Three lower bounds compared for a three-term power-law potential in five dimensions

(a) A particle in five dimensions has H = −∇² + V with V = 2r² + 2r − 1/r (ħ²/2m = 1). E₀ is its lowest energy. Bound E₀ by a solvable potential, by a factorization and by Temple's inequality.
(b) As in (a), with V = 2r² + 4r − 1/r.

Bounds are rounded outwards (lower ones down, upper ones up), and energy variances are rounded up. Gaps, percentages and ratios of misses come from the rounded numbers as printed.

(a) The ground state has no node, so work among radial states. Here ∇²ψ = ψ″ + 4ψ′/r, with weight r⁴.

The isotonic potential V₀ = 49r²/25 − 26/(25r²) has levels eₙ = (7/5)(4n + 21/5). Since
  r²(V − V₀ − 39/20) = r⁴/25 + 2r³ − 39r²/20 − r + 26/25 = (r − 5/6)²(r²/25 + 31r/15 + 22/15) + r/108 + 29/1350 ≥ 0
min–max gives E₀ ≥ 147/25 + 39/20 = 783/100.

For real W(r), integrating ‖ψ′ + Wψ‖² by parts gives H = A†A + U, with A = d/dr + W and U = V + div W − W², where div W = W′ + 4W/r (it is enough to treat ψ that vanish near r = 0). As A†A ≥ 0, E₀ ≥ inf U, and a number lies under U if the difference can be written with no negative term. With W = br + a, U = (2 − b²)r² + (2 − 2ab)r + 5b − a² + (4a − 1)/r, and inf U is largest near a = 0.448 and b = 1.41. For W = 7r/5 + 9/20,
  div W = 7 + 9/(5r) and W² = 49r²/25 + 63r/50 + 81/400
  U = r²/25 + 37r/50 + 2719/400 + 4/(5r)
  r(U − 67/8) = r³/25 + 37r²/50 − 631r/400 + 4/5 = (r − 1)²(r/25 + 1231/1600) + (81/1600)(r − 7/9)² ≥ 0
so E₀ ≥ 67/8 = 8.375.

Let E₁ be the next level in this sector. The isotonic potential V₀ = 49r²/25 − 26/(25r²) has levels eₙ = (7/5)(4n + 21/5). Since
  r²(V − V₀ − 11/6) = r⁴/25 + 2r³ − 11r²/6 − r + 26/25 = r(r − 1)²(r/25 + 52/25) + (343/150)(r − 33/49)² + 1/350 ≥ 0
min–max gives E₁ ≥ 287/25 + 11/6 = 1997/150 > 13. If E₁ ≥ ρ, then (H − E₀)(H − ρ) ≥ 0, so a state of mean energy η < ρ and variance σ² gives Temple's bounds η − σ²/(ρ − η) ≤ E₀ ≤ η.

For ψ = (1 + 6r)φ with φ = e^(−3r), (H − 9)ψ = (12r³ + 14r² − 106r + 84 − 13/r)φ. Averaging over the normalized φ², ⟨rⁿ⁺¹⟩/⟨rⁿ⟩ = (n + 5)/6, so ⟨1/r²⟩ = 3, ⟨1/r⟩ = 3/2, ⟨r⟩ = 5/6, ⟨r²⟩ = 5/6, ⟨r³⟩ = 35/36, ⟨r⁴⟩ = 35/27, ⟨r⁵⟩ = 35/18 and ⟨r⁶⟩ = 175/54. Then
  ‖ψ‖² = ⟨36r² + 12r + 1⟩ = 30 + 10 + 1 = 41
  (ψ, (H − 9)ψ) = ⟨72r⁴ + 96r³ − 622r² + 398r + 6 − 13/r⟩ = 280/3 + 280/3 − 1555/3 + 995/3 + 6 − 39/2 = −27/2
  ‖(H − 9)ψ‖² = ⟨144r⁶ + 336r⁵ − 2348r⁴ − 952r³ + 13276r² − 18172r + 9812 − 2184/r + 169/r²⟩ = 1400/3 + 1960/3 − 82180/27 − 8330/9 + 33190/3 − 45430/3 + 9812 − 3276 + 507 = 3071/27
so η = 9 + (−27/2)/41 = 711/82 and σ² = (3071/27)/41 − (27/82)² < 2.67. Thus E₀ ≥ 711/82 − 2.67/(13 − 711/82) > 8.053.

So 8.375 ≤ E₀ ≤ 8.671, a gap of 6.7% of the kinetic energy (4.45). Numerically (uncertified) E₀ ≈ 8.5005. On the same scale the lower bounds 7.830, 8.375 and 8.053 miss it by 15%, 2.8% and 10%, and the upper by 3.8%. Here the factorization comes 0.4475/0.1255 ≈ 3.6 times closer than Temple's inequality.

(b) The isotonic potential V₀ = 16r²/9 − 14/(9r²) has levels eₙ = (4/3)(4n + 11/3). Since
  r²(V − V₀ − 22/5) = 2r⁴/9 + 4r³ − 22r²/5 − r + 14/9 = (r − 4/5)²(2r²/9 + 196r/45 + 182/75) + 107r/1125 + 14/5625 ≥ 0
min–max gives E₀ ≥ 44/9 + 22/5 = 418/45.

With W = br + a, U = (2 − b²)r² + (4 − 2ab)r + 5b − a² + (4a − 1)/r, and inf U is largest near a = 0.712 and b = 1.41. For W = 7r/5 + 4/5,
  div W = 7 + 16/(5r) and W² = 49r²/25 + 56r/25 + 16/25
  U = r²/25 + 44r/25 + 159/25 + 11/(5r)
  r(U − 31/3) = r³/25 + 44r²/25 − 298r/75 + 11/5 = (r − 1)²(r/25 + 479/600) + (25/24)(r − 29/25)² ≥ 0
so E₀ ≥ 31/3 > 10.33.

The isotonic potential V₀ = 49r²/25 − 36/(25r²) has levels eₙ = (7/5)(4n + 19/5). Since
  r²(V − V₀ − 21/5) = r⁴/25 + 4r³ − 21r²/5 − r + 36/25 = (r − 4/5)²(r²/25 + 65r/16 + 9/4) + 3r³/2000 + 61r²/2500 ≥ 0
min–max gives E₁ ≥ 273/25 + 21/5 = 378/25 > 15.

For ψ = (1 + 6r)φ with φ = e^(−3r), (H − 11)ψ = (12r³ + 26r² − 116r + 82 − 13/r)φ. Averaging over the normalized φ², ⟨rⁿ⁺¹⟩/⟨rⁿ⟩ = (n + 5)/6, so ⟨1/r²⟩ = 3, ⟨1/r⟩ = 3/2, ⟨r⟩ = 5/6, ⟨r²⟩ = 5/6, ⟨r³⟩ = 35/36, ⟨r⁴⟩ = 35/27, ⟨r⁵⟩ = 35/18 and ⟨r⁶⟩ = 175/54. Then
  ‖ψ‖² = ⟨36r² + 12r + 1⟩ = 30 + 10 + 1 = 41
  (ψ, (H − 11)ψ) = ⟨72r⁴ + 168r³ − 670r² + 376r + 4 − 13/r⟩ = 280/3 + 490/3 − 1675/3 + 940/3 + 4 − 39/2 = −23/6
  ‖(H − 11)ψ‖² = ⟨144r⁶ + 624r⁵ − 2108r⁴ − 4064r³ + 17408r² − 19700r + 9740 − 2132/r + 169/r²⟩ = 1400/3 + 3640/3 − 73780/27 − 35560/9 + 43520/3 − 49250/3 + 9740 − 3198 + 507 = 3653/27
so η = 11 + (−23/6)/41 = 2683/246 and σ² = (3653/27)/41 − (23/246)² < 3.3. Thus E₀ ≥ 2683/246 − 3.3/(15 − 2683/246) > 10.10.

So 10.33 ≤ E₀ ≤ 10.91, a gap of 11% of the kinetic energy (5.10). Numerically (uncertified) E₀ ≈ 10.673. On the same scale the lower bounds 9.28, 10.33 and 10.10 miss it by 27%, 6.7% and 11%, and the upper by 4.6%. Here the factorization comes 0.573/0.343 ≈ 1.7 times closer than Temple's inequality.